Cutting a 4×4 torus into fragments: lower bounds in the Hubbard model

The 16 sites have one orbital each, and the 32 bonds are 1–2–3–4, 5–6–7–8, 9–10–11–12, 13–14–15–16, 1–4, 1–5, 1–13, 2–6, 2–14, 3–7, 3–15, 4–8, 4–16, 5–8, 5–9, 6–10, 7–11, 8–12, 9–12, 9–13, 10–14, 11–15, 12–16 and 13–16. The Hamiltonian is H = −t Σ hᵢⱼ + U Σ nᵢ↑nᵢ↓, where hᵢⱼ = Σσ (c†ᵢσ cⱼσ + h.c.) hops along a bond. Here t = 1 and U = 4, so energies are in units of t.

We bound E₀, the lowest energy of this finite lattice model with 15 electrons, using interacting pieces of at most six sites.

Bounds are rounded outwards (lower ones down, upper ones up, after a tiny safety margin that can shift even round values), unless marked “about”. Gaps and percentages come from the printed numbers.

From above, the best determinant found gives −13.302 and a matrix-product state of bond dimension 200 gives E₀ ≤ −13.956, with a hopping energy of −20.6. For a lower bound, put xᵢ = nᵢ − 1 and qᵢ = xᵢ²/2. Since Σxᵢ = −1, the on-site terms equal 4Σqᵢ − 2, and any multiple μ(Σxᵢ + 1) can be subtracted. If H is cut into pieces, E₀ is at least the sum of their lowest eigenvalues, each taken over all electron numbers N and spins S (Anderson's bound).

Start with the bonds. Each term is shared equally among those of the 32 pieces that contain it. Here μ = −4.2, which leaves a constant of 2.2. Like pieces share a row.

piece | how many | N, S | energy ≥
−h₁₂ + q₁ + q₂ + 1.05(x₁ + x₂) | 32 | 2, 0 | −1.562

So E₀ ≥ 2.2 − 32×1.562 = −47.784.

The next table tunes the shares, then adds a free-electron piece that spans the whole graph (its minimum is −Σ|one-electron levels|), and then lets overlapping pieces trade terms Sᵢ·Sⱼ, xᵢxⱼ and longer hops that cancel in the sum. Each entry has its own tuned μ.

pieces | how many | sites in each | equal | tuned | free piece | trades | gap/hopping energy | seconds
bonds | 32 | 2 | −47.73 | −47.73 | −23.08 | −23.08 | 44% | 0.2
stars (a site and its neighbours) | 16 | 5 | −24.91 | −21.60 | −20.12 | −19.94 | 29% | 1.8
connected triples | 96 | 3 | −34.61 | −33.72 | −22.31 | −22.16 | 40% | 0.6
squares | 24 | 4 | −23.43 | −23.43 | −20.91 | −20.83 | 33% | 0.6
connected sets of four | 280 | 4 | −32.16 | −23.43 | −20.91 | −20.68 | 33% | 2.4
fused squares (joined in pairs where they share a bond) | 96 | 6 | −23.02 | −21.66 | −19.84 | −19.56 | 27% | 7.2

For the fused squares, the three steps remove 15%, 20% and 3% of the equal shares' gap. Without the free piece, the tuned bonds and connected triples do worse than simply dropping U, which gives about −24.00.

Here is a whole certificate on the fused squares, with the shares from the column “free piece” rounded. Here μ = −1.12, which leaves a constant of −0.88. Copies are images under the symmetries of H. A piece's slack is its mean in the symmetry-averaged trial state less its bound.

piece | copies | N, S | energy ≥ | slack
−0.04h₁₂ − 0.02(h₁₄ + h₁₅ + h₂₃ + h₂₆) − 0.01(h₃₄ + h₅₆) + (29/150)(q₁ + q₂) + 0.07(q₃ + q₄ + q₅ + q₆) + 0.04(x₁ + x₂) + 0.02(x₃ + x₄ + x₅ + x₆) | 96 | 6, 0 | −0.055 | 0.045
−0.58(h₁₂ + h₁₄ + h₁₅ + h₁,₁₃ + h₂₃ + h₂₆ + h₂,₁₄ + h₃₄ + h₃₇ + h₃,₁₅ + h₄₈ + h₄,₁₆ + h₅₆ + h₅₈ + h₅₉ + h₆₇ + h₆,₁₀ + h₇₈ + h₇,₁₁ + h₈,₁₂ + h₉,₁₀ + h₉,₁₂ + h₉,₁₃ + h₁₀,₁₁ + h₁₀,₁₄ + h₁₁,₁₂ + h₁₁,₁₅ + h₁₂,₁₆ + h₁₃,₁₄ + h₁₃,₁₆ + h₁₄,₁₅ + h₁₅,₁₆) + 0.16(x₁ + x₂ + x₃ + x₄ + x₅ + x₆ + x₇ + x₈ + x₉ + x₁₀ + x₁₁ + x₁₂ + x₁₃ + x₁₄ + x₁₅ + x₁₆) | 1 | free | −14.881 | 2.755

So E₀ ≥ −0.88 − 96×0.055 − 14.881 = −21.041. The slacks of all copies add up to 7.075, which is this certificate's gap up to rounding, and 61% of that lies in the piece on {1, 2, 3, 4, 5, 6} and its images. The best entry in the table of all the cuts gives −19.56 ≤ E₀ ≤ −13.956.